Sturm sequences for a spin 5/2 with anisotropy in a tilted field

A spin 5/2 has H = D(Sᶻ)² + bSᶻ − 2hSˣ. Enclose the two lowest levels E₀ and E₁ for
  (a) D = 3, b = 1, h = 1
  (b) D = 1, b = −3, h = 3
  (c) D = −1, b = 1, h = 2
  (d) D = −2, b = 1, h = 3

Bounds are rounded outwards (lower ones down, upper ones up), and square roots are rounded up. Percentages come from the rounded numbers as printed, and are rounded up.

(a) In the states with Sᶻ = k − 5/2, for k = 0 to 5, H is tridiagonal, and the squared element from k to k + 1 is cₖ = h²(k + 1)(5 − k). The diagonal is d = (16.25, 5.25, 0.25, 1.25, 8.25, 21.25), and c = (5, 8, 9, 8, 5). With √c ≤ (2.3, 2.9, 3, 2.9, 2.3), Gershgorin gives E₀ ≥ −5.65. Gaussian elimination writes H − E as a sum of squares, weighted by the pivots q₀ = d₀ − E and qₖ₊₁ = dₖ₊₁ − E − cₖ/qₖ. By Sylvester's law of inertia, as many are negative as there are levels below E. They are exact fractions, shown rounded:
E | pivots (rounded) | levels below E
−3.2 | 19.45, 8.19, 2.47, 0.81, 1.59, 21.31 | 0
−3.1 | 19.35, 8.09, 2.36, 0.54, −3.50, 25.78 | 1
1.9 | 14.35, 3.00, −4.32, 1.44, 0.78, 12.92 | 1
2 | 14.25, 2.90, −4.51, 1.25, −0.17, 48.40 | 2
So −3.2 < E₀ < −3.1 and 1.9 < E₁ < 2. E₁ − E₀ is 5.1 to within 2.0%.

(b) The diagonal is d = (13.75, 6.75, 1.75, −1.25, −2.25, −1.25), and c = (45, 72, 81, 72, 45). With √c ≤ (6.8, 8.5, 9, 8.5, 6.8), Gershgorin gives E₀ ≥ −18.75.
E | pivots (rounded) | levels below E
−15 | 28.75, 20.18, 13.18, 7.61, 3.28, 0.04 | 0
−14.9 | 28.65, 20.08, 13.06, 7.45, 2.99, −1.42 | 1
−7.1 | 20.85, 11.69, 2.69, −24.24, 7.82, 0.10 | 1
−7 | 20.75, 11.58, 2.53, −26.23, 7.50, −0.25 | 2
So −15 < E₀ < −14.9 and −7.1 < E₁ < −7. E₁ − E₀ is 7.9 to within 1.3%.

(c) The diagonal is d = (−8.75, −3.75, −0.75, 0.25, −0.75, −3.75), and c = (20, 32, 36, 32, 20). With √c ≤ (4.5, 5.7, 6, 5.7, 4.5), Gershgorin gives E₀ ≥ −13.95.
E | pivots (rounded) | levels below E
−12.8 | 4.05, 4.11, 4.27, 4.61, 5.11, 5.14 | 0
−12.7 | 3.95, 3.89, 3.72, 3.26, 2.15, −0.37 | 1
−9.5 | 0.75, −20.92, 10.28, 6.25, 3.63, 0.24 | 1
−9.4 | 0.65, −25.12, 9.92, 6.02, 3.34, −0.34 | 2
So −12.8 < E₀ < −12.7 and −9.5 < E₁ < −9.4. E₁ − E₀ is 3.3 to within 3.1%.

(d) The diagonal is d = (−15, −6, −1, 0, −3, −10), and c = (45, 72, 81, 72, 45). With √c ≤ (6.8, 8.5, 9, 8.5, 6.8), Gershgorin gives E₀ ≥ −21.8.
E | pivots (rounded) | levels below E
−20.2 | 5.20, 5.55, 6.22, 7.17, 7.16, 3.92 | 0
−20.1 | 5.10, 5.28, 5.45, 5.25, 3.39, −3.19 | 1
−16.3 | 1.30, −24.32, 18.26, 11.86, 7.23, 0.08 | 1
−16.2 | 1.20, −27.30, 17.84, 11.66, 7.02, −0.21 | 2
So −20.2 < E₀ < −20.1 and −16.3 < E₁ < −16.2. E₁ − E₀ is 3.9 to within 2.6%.